Proving the ground-state spin of ions of spin 1 and 3/2 bridged by a radical ligand as the crystal field varies

The cluster has six orbitals and six electrons, with model parameters in eV:
- ion A: orbitals d₁ and d₂ at ε = −6.9; U = 5, J = 0.8
- ligand L: orbital π at ε = −0.5; U = 3
- ion B: orbitals d₁, d₂ and d₃ at ε = −10.3; U = 5, J = 0.8
Each atom has Σ εᵢnᵢ + U Σ nᵢ↑nᵢ↓, plus Kanamori's (U − 5J/2)nᵢnⱼ − 2J Sᵢ·Sⱼ + J(c†ᵢ↑c†ᵢ↓cⱼ↓cⱼ↑ + h.c.) for each pair of its orbitals. The hopping −t Σσ (c†ᵢσ cⱼσ + h.c.) has t = 0.5 for A(d₁)–L(π) and B(d₁)–L(π).

Let H(λ) be this Hamiltonian with λ eV added to the levels of A(d₁) and B(d₁). E(S) is the finite model's lowest energy with six electrons and total spin S. Which spin is lowest at each point of 1.5 ≤ λ ≤ 4?

Lower bounds are rounded down, intervals where the spin is proved are rounded inwards, and those that contain a crossing outwards. Percentages come from the printed intervals.

Values on a grid prove nothing in between, but each E is a minimum of functions linear in λ, and so is concave. It therefore lies above the chord through any two lower bounds, between their points, and below the straight line ⟨H(λ)⟩ of any one trial state, whose slope is that state's occupation of the raised orbitals. The lower bounds below come from verified Cholesky factorizations (the numbers of multiplets are 189 for S = 1 and 35 for S = 2; 0.3 s in all), and the lines from the lowest state at each point, rounded upwards.

λ | E(1) ≥ | line above E(1) | E(2) ≥ | line above E(2) | other spins ≥
1.5 | −32.0300 | −35.0628 + 2.022λ | −32.0750 | −35.1134 + 2.0257λ | −31.9507
2 | −31.0219 | −35.0432 + 2.0107λ | −31.0655 | −35.0908 + 2.0128λ | −30.9439
2.2 | −30.6202 | −35.0346 + 2.0066λ | −30.6634 | −35.081 + 2.0081λ | −30.5422
2.272 | −30.5172 | −33.0263 + 1.1044λ | −30.5189 | −35.0773 + 2.0064λ | −30.3977
2.28 | −30.5084 | −33.0247 + 1.1037λ | −30.5029 | −35.0769 + 2.0062λ | −30.3817
2.5 | −30.2675 | −32.9845 + 1.0869λ | −30.1330 | −32.856 + 1.0893λ | −29.9406
3 | −29.7318 | −32.9052 + 1.0579λ | −29.5952 | −32.7868 + 1.0639λ | −29.5640
4 | −29.5056 | −29.8248 + 0.0799λ | −28.5467 | −32.6937 + 1.0368λ | −29.4780

The lines above E(1) from λ = 3 and 4 meet at λ ≈ 3.1497, at a height of −29.5731. The nearest rival chord, under the other spins, is at −29.5511 there and clears both ends too, so S = 1 on that whole interval. Between λ = 2.28 and 2.272, the chord under E(2) minus the line −33.0247 + 1.1037λ above E(1) goes from 0.005364 to −0.0018064, which gives S = 1 from 2.28 down to 2.275. The points were chosen one at a time, each near the middle of a long stretch that was still open. Using every interval's chords and the lines from its two ends, they decide this much:

point added | proved | share of the range left open
1.5 and 4 | S = 2 on (1.5, 1.54); S = 1 on (3.98, 4) | 98%
3 | S = 2 on (1.5, 1.59); S = 1 on (2.78, 4) | 48%
2 | S = 2 on (1.5, 2.05); S = 1 on (2.67, 4) | 25%
2.5 | S = 2 on (1.5, 2.08); S = 1 on (2.33, 4) | 10%
2.2 | S = 2 on (1.5, 2.25); S = 1 on (2.31, 4) | 2.4%
2.28 | S = 2 on (1.5, 2.2707); S = 1 on (2.2741, 4) | 0.14%
2.272 | S = 2 on (1.5, 2.27378); S = 1 on (2.27401, 4) | 0.0092%

The quintet and the triplet cross somewhere in 2.27378 ≤ λ ≤ 2.27401. At λ = 2.272 their lines' slopes are 2.0064 and 1.1044, so raising λ favours the triplet.